Bounding H² instead of H: seven Pauli strings on three qubits

Each site has a spin ½ with Pauli matrices X, Y, Z, and a string is a product of these. Enclose the lowest eigenvalue E₀ of
  (a) H = X₁ − 2Z₂ − 2Z₁X₂ + 3X₁X₃ − 2Y₁X₃ + X₂Y₃ + 2Z₁Y₂X₃
  (b) H = −2X₁ − 2Z₂ + 2Z₁X₂ − 3X₁X₃ + 2Y₁X₃ + 3X₂Y₃ + Z₁Y₂X₃
  (c) H = 2X₁ + 4Z₂ − Z₁X₂ − 4X₁X₃ − 3Y₁X₃ − 3X₂Y₃ − 4Z₁Y₂X₃

Bounds are rounded outwards (lower ones down, upper ones up). Percentages come from the rounded numbers as printed.

(a) A sum Σ aP of mutually anticommuting strings squares to Σ a², so it is at least −√(Σ a²). Splitting the terms into such groups,
  −2Z₁X₂ + 3X₁X₃ − 2Y₁X₃ + 2Z₁Y₂X₃ ≥ −√(4 + 9 + 4 + 4) = −√21
  −2Z₂ + X₂Y₃ ≥ −√(4 + 1) = −√5
  X₁ ≥ −1
and E₀ ≥ −1 − √5 − √21 ≥ −7.8187.

In H², only commuting pairs leave cross terms:
  2(X₁)(−2Z₂) = −4X₁Z₂
  2(X₁)(3X₁X₃) = 6X₃
  2(X₁)(X₂Y₃) = 2X₁X₂Y₃
  2(−2Z₂)(3X₁X₃) = −12X₁Z₂X₃
  2(−2Z₂)(−2Y₁X₃) = 8Y₁Z₂X₃
  2(−2Z₁X₂)(X₂Y₃) = −4Z₁Y₃
  2(X₂Y₃)(2Z₁Y₂X₃) = 4Z₁Z₂Z₃
So H² = 27 − 4X₁Z₂ + 6X₃ + 2X₁X₂Y₃ − 12X₁Z₂X₃ + 8Y₁Z₂X₃ − 4Z₁Y₃ + 4Z₁Z₂Z₃.

Grouping again,
  6X₃ + 4Z₁Z₂Z₃ − 4Z₁Y₃ + 2X₁X₂Y₃ ≤ √(36 + 16 + 16 + 4) = 6√2
  −12X₁Z₂X₃ + 8Y₁Z₂X₃ ≤ √(144 + 64) = 4√13
  −4X₁Z₂ ≤ 4
Thus H² ≤ 31 + 6√2 + 4√13 and E₀ ≥ −7.3422.

For an upper bound, take the state (unnormalized, with Z = 1 on ↑):
  (6 + 3i)|↑↑↑⟩ + 5|↑↑↓⟩ + |↑↓↑⟩ + (1 − i)|↑↓↓⟩ + (−4 + 2i)|↓↑↑⟩ − 7|↓↑↓⟩ + (1 − 2i)|↓↓↑⟩ + |↓↓↓⟩ on sites 1, 2 and 3, with ⟨X₁⟩ = −51/74, ⟨Z₂⟩ = 65/74, ⟨X₁X₃⟩ = −29/37, ⟨Y₁X₃⟩ = 15/37, ⟨Z₁X₂⟩ = 13/37, ⟨X₂Y₃⟩ = −25/74, ⟨Z₁Y₂X₃⟩ = −21/74
This gives ⟨H⟩ = −51/74 − 2·(65/74) − 2·(13/37) + 3·(−29/37) − 2·(15/37) − 25/74 + 2·(−21/74) = −267/37 ≤ −7.2162.

Hence −7.3422 ≤ E₀ ≤ −7.2162, a gap of 1.7% of the trial energy's depth below the spectrum's mean (at 0). Numerically (uncertified) E₀ ≈ −7.2531, so the lower bound has 71% of the slack.

(b) Grouping the terms,
  2Z₁X₂ − 2Z₂ + Z₁Y₂X₃ ≥ −√(4 + 4 + 1) = −3
  −3X₁X₃ + 2Y₁X₃ + 3X₂Y₃ ≥ −√(9 + 4 + 9) = −√22
  −2X₁ ≥ −2
and E₀ ≥ −5 − √22 ≥ −9.6905.

The cross terms are
  2(−2X₁)(−2Z₂) = 8X₁Z₂
  2(−2X₁)(−3X₁X₃) = 12X₃
  2(−2X₁)(3X₂Y₃) = −12X₁X₂Y₃
  2(−2Z₂)(−3X₁X₃) = 12X₁Z₂X₃
  2(−2Z₂)(2Y₁X₃) = −8Y₁Z₂X₃
  2(2Z₁X₂)(3X₂Y₃) = 12Z₁Y₃
  2(3X₂Y₃)(Z₁Y₂X₃) = 6Z₁Z₂Z₃
So H² = 35 + 8X₁Z₂ + 12X₃ − 12X₁X₂Y₃ + 12X₁Z₂X₃ − 8Y₁Z₂X₃ + 12Z₁Y₃ + 6Z₁Z₂Z₃.

Grouping again,
  12X₃ + 6Z₁Z₂Z₃ + 12Z₁Y₃ − 12X₁X₂Y₃ ≤ √(144 + 36 + 144 + 144) = 6√13
  12X₁Z₂X₃ − 8Y₁Z₂X₃ ≤ √(144 + 64) = 4√13
  8X₁Z₂ ≤ 8
Thus H² ≤ 43 + 10√13 and E₀ ≥ −8.8914.

For an upper bound, take the state:
  7|↑↑↑⟩ + (5 + 2i)|↑↑↓⟩ + (−1 + i)|↑↓↑⟩ + (−1 − 3i)|↑↓↓⟩ + 6|↓↑↑⟩ + (6 − 3i)|↓↑↓⟩ + (1 + 2i)|↓↓↑⟩ + (1 − 2i)|↓↓↓⟩ on sites 1, 2 and 3, with ⟨X₁⟩ = 144/181, ⟨Z₂⟩ = 137/181, ⟨X₁X₃⟩ = 124/181, ⟨Y₁X₃⟩ = −62/181, ⟨Z₁X₂⟩ = −72/181, ⟨X₂Y₃⟩ = −110/181, ⟨Z₁Y₂X₃⟩ = −34/181
This gives ⟨H⟩ = −2·(144/181) − 2·(137/181) + 2·(−72/181) − 3·(124/181) + 2·(−62/181) + 3·(−110/181) − 34/181 = −1566/181 ≤ −8.6519.

Hence −8.8914 ≤ E₀ ≤ −8.6519, a gap of 2.8% of the trial energy's depth below the spectrum's mean (at 0). Numerically E₀ ≈ −8.6844, so the lower bound has 86% of the slack.

(c) Grouping the terms,
  −Z₁X₂ − 4X₁X₃ − 3Y₁X₃ − 4Z₁Y₂X₃ ≥ −√(1 + 16 + 9 + 16) = −√42
  4Z₂ − 3X₂Y₃ ≥ −√(16 + 9) = −5
  2X₁ ≥ −2
and E₀ ≥ −7 − √42 ≥ −13.4808.

The cross terms are
  2(2X₁)(4Z₂) = 16X₁Z₂
  2(2X₁)(−4X₁X₃) = −16X₃
  2(2X₁)(−3X₂Y₃) = −12X₁X₂Y₃
  2(4Z₂)(−4X₁X₃) = −32X₁Z₂X₃
  2(4Z₂)(−3Y₁X₃) = −24Y₁Z₂X₃
  2(−Z₁X₂)(−3X₂Y₃) = 6Z₁Y₃
  2(−3X₂Y₃)(−4Z₁Y₂X₃) = 24Z₁Z₂Z₃
So H² = 71 + 16X₁Z₂ − 16X₃ − 12X₁X₂Y₃ − 32X₁Z₂X₃ − 24Y₁Z₂X₃ + 6Z₁Y₃ + 24Z₁Z₂Z₃.

Grouping again,
  −16X₃ + 24Z₁Z₂Z₃ + 6Z₁Y₃ − 12X₁X₂Y₃ ≤ √(256 + 576 + 36 + 144) = 2√253
  −32X₁Z₂X₃ − 24Y₁Z₂X₃ ≤ √(1024 + 576) = 40
  16X₁Z₂ ≤ 16
Thus H² ≤ 127 + 2√253 and E₀ ≥ −12.6021.

For an upper bound, take the state:
  (1 + 2i)|↑↑↑⟩ + (3 − i)|↑↓↑⟩ + (−5 + 3i)|↑↓↓⟩ − 2i|↓↑↓⟩ − 6|↓↓↑⟩ + 3|↓↓↓⟩ on sites 1, 2 and 3, with ⟨X₁⟩ = −33/49, ⟨Z₂⟩ = −40/49, ⟨X₁X₃⟩ = 5/7, ⟨Y₁X₃⟩ = 19/49, ⟨Z₁X₂⟩ = 1/49, ⟨X₂Y₃⟩ = ⟨Z₁Y₂X₃⟩ = 25/49
This gives ⟨H⟩ = 2·(−33/49) + 4·(−40/49) − 1/49 − 4·(5/7) − 3·(19/49) − 3·(25/49) − 4·(25/49) = −599/49 ≤ −12.2244.

Hence −12.6021 ≤ E₀ ≤ −12.2244, a gap of 3.1% of the trial energy's depth below the spectrum's mean (at 0). Numerically E₀ ≈ −12.2967, so the lower bound has 81% of the slack.